Onsager's bound with moving nuclei: two of charge 1 and mass 1/2, with three of charge −1

In the 3D continuum and in atomic units, two particles of mass 1/2 and charge 1 and three of mass 1 and charge −1 interact by Coulomb forces alone. No exchange symmetry is imposed. Bound E, the bottom of the spectrum at zero total momentum.

Final and intermediate bounds are rounded outwards (lower ones down, upper ones up), with their coefficients rounded in the safe direction. Gaps come from the printed bounds.

1. Equal shares. Drop the repulsions, and let each particle split its kinetic energy equally among its attractive pairs. Each of the 6 pairs is a hydrogen atom, ak² − 1/r ≥ −1/(4a), where k is conjugate to r and a = 1/3 + 1/4 = 7/12. So E ≥ −6/(4·(7/12)) = −18/7 ≥ −2.572.

2. Tuned shares. Write the momenta as Q/2 + uᵢ for the positive particles and −Q/3 + vⱼ for the negative ones, where Σ uᵢ = Σ vⱼ = 0. Let S = Σ uᵢ² and S′ = Σ vⱼ². The commutators of rᵢⱼ with uᵢ, −vⱼ and Q are 1/2, 2/3 and 1 times the canonical one. The kinetic energy is S + S′/2 + 2Q²/3. Since (1/2)·0.604 + (2/3)·0.523 + 131/375 = 1, k = 0.604uᵢ − 0.523vⱼ + (131/375)Q is conjugate to rᵢⱼ, and Σ k² ≤ 1.0945S + 0.54706S′ + 0.73221Q². With a = 0.910, aΣ k² is at most the kinetic energy, term by term, so E ≥ −6/(4·0.910) = −150/91 ≥ −1.649.

3. Onsager's argument. Split 1/r = w + s with s = δ/(e^(δr) − 1). At wavenumber cδ, w's Fourier transform is proportional to 1/c² − Σ 2n/(n² + c²)², which is positive (Mathieu). So Σ qᵢqⱼw ≥ 0 with i = j included, and w(0) = δ/2. The w terms of all pairs are at least −(2 + 3)δ/4. Of the s terms keep only the attractions, with the last step's a and Hulthén's ak² − s ≥ −(1 − aδ)²/(4a):
E ≥ −6(1 − 0.910δ)²/(4·0.910) − 5δ/4 ≥ −1.649 + 7δ/4 − 1.365δ². At δ = 0.64, E ≥ −1.089.

4. A trial state. Form two separate atoms, with one particle far away. In a product of e^(−ζr) about a nucleus, the recoil's cross terms vanish, and the reduced mass is 1/3.
With one particle attached, the energy 3ζ²/2 − ζ is −1/6 at ζ = 1/3.
So E ≤ −2·(1/6) = −1/3 ≤ −0.333.

Result: −1.089 ≤ E ≤ −0.333. Relative to the trial state's total binding, 0.333, the gaps are 672% (equal shares), 395% (tuned shares) and 227% (Onsager).

Second case. Two particles of mass 1 and charge 1 and three of mass 1 and charge −1 interact by Coulomb forces alone.

1. Equal shares. Each of the 6 pairs is a hydrogen atom, ak² − 1/r ≥ −1/(4a), where k is conjugate to r and a = 1/6 + 1/4 = 5/12. So E ≥ −6/(4·(5/12)) = −3.6.

2. Tuned shares. The kinetic energy is S/2 + S′/2 + 5Q²/12. Since (1/2)·0.51 + (2/3)·0.624 + 0.329 = 1, k = 0.51uᵢ − 0.624vⱼ + 0.329Q is conjugate to rᵢⱼ, and Σ k² ≤ 0.7803S + 0.77876S′ + 0.64945Q². With a = 0.640, aΣ k² is at most the kinetic energy, term by term, so E ≥ −6/(4·0.640) = −75/32 ≥ −2.344.

3. Onsager's argument. The w terms of all pairs are at least −(2 + 3)δ/4. Of the s terms keep only the attractions, with the last step's a and Hulthén's ak² − s ≥ −(1 − aδ)²/(4a):
E ≥ −6(1 − 0.640δ)²/(4·0.640) − 5δ/4 ≥ −2.344 + 7δ/4 − 0.96δ². At δ = 0.91, E ≥ −1.547.

4. A trial state. Form two separate atoms, with one particle far away. In a product of e^(−ζr) about a nucleus, the recoil's cross terms vanish, and the reduced mass is 1/2.
With one particle attached, the energy ζ² − ζ is −1/4 at ζ = 1/2.
So E ≤ −2·(1/4) = −0.5.

Result: −1.547 ≤ E ≤ −0.5. Relative to the trial state's total binding, 0.5, the gaps are 620% (equal shares), 369% (tuned shares) and 209% (Onsager).

Third case. Two particles of mass 4 and charge 1 and three of mass 1 and charge −1 interact by Coulomb forces alone.

1. Equal shares. Each of the 6 pairs is a hydrogen atom, ak² − 1/r ≥ −1/(4a), where k is conjugate to r and a = 1/24 + 1/4 = 7/24. So E ≥ −6/(4·(7/24)) = −36/7 ≥ −5.143.

2. Tuned shares. The kinetic energy is S/8 + S′/2 + 11Q²/48. Since (1/2)·0.324 + (2/3)·0.793 + 116/375 = 1, k = 0.324uᵢ − 0.793vⱼ + (116/375)Q is conjugate to rᵢⱼ, and Σ k² ≤ 0.31493S + 1.2577S′ + 0.57413Q². With a = 0.396, aΣ k² is at most the kinetic energy, term by term, so E ≥ −6/(4·0.396) = −125/33 ≥ −3.788.

3. Onsager's argument. The w terms of all pairs are at least −(2 + 3)δ/4. Of the s terms keep only the attractions, with the last step's a and Hulthén's ak² − s ≥ −(1 − aδ)²/(4a):
E ≥ −6(1 − 0.396δ)²/(4·0.396) − 5δ/4 ≥ −3.788 + 7δ/4 − 0.594δ². At δ = 1.5, E ≥ −2.500.

4. A trial state. Form two separate atoms, with one particle far away. In a product of e^(−ζr) about a nucleus, the recoil's cross terms vanish, and the reduced mass is 0.8.
With one particle attached, the energy 5ζ²/8 − ζ is −0.4 at ζ = 0.8.
So E ≤ −2·0.4 = −0.8.

Result: −2.500 ≤ E ≤ −0.8. Relative to the trial state's total binding, 0.8, the gaps are 543% (equal shares), 373.5% (tuned shares) and 212.5% (Onsager).

Fourth case. Two particles of mass 10 and charge 1 and three of mass 1 and charge −1 interact by Coulomb forces alone.

1. Equal shares. Each of the 6 pairs is a hydrogen atom, ak² − 1/r ≥ −1/(4a), where k is conjugate to r and a = 1/60 + 1/4 = 4/15. So E ≥ −6/(4·(4/15)) = −5.625.

2. Tuned shares. The kinetic energy is S/20 + S′/2 + 23Q²/120. Since (1/2)·0.224 + (2/3)·0.867 + 0.31 = 1, k = 0.224uᵢ − 0.867vⱼ + 0.31Q is conjugate to rᵢⱼ, and Σ k² ≤ 0.15053S + 1.5034S′ + 0.5766Q². With a = 0.332, aΣ k² is at most the kinetic energy, term by term, so E ≥ −6/(4·0.332) = −375/83 ≥ −4.519.

3. Onsager's argument. The w terms of all pairs are at least −(2 + 3)δ/4. Of the s terms keep only the attractions, with the last step's a and Hulthén's ak² − s ≥ −(1 − aδ)²/(4a):
E ≥ −6(1 − 0.332δ)²/(4·0.332) − 5δ/4 ≥ −4.519 + 7δ/4 − 0.498δ². At δ = 1.8, E ≥ −2.983.

4. A trial state. Form two separate atoms, with one particle far away. In a product of e^(−ζr) about a nucleus, the recoil's cross terms vanish, and the reduced mass is 10/11.
With one particle attached, the energy 0.55ζ² − ζ is −5/11 at ζ = 10/11.
So E ≤ −2·(5/11) = −10/11 ≤ −0.909.

Result: −2.983 ≤ E ≤ −0.909. Relative to the trial state's total binding, 0.909, the gaps are 519% (equal shares), 397% (tuned shares) and 228% (Onsager).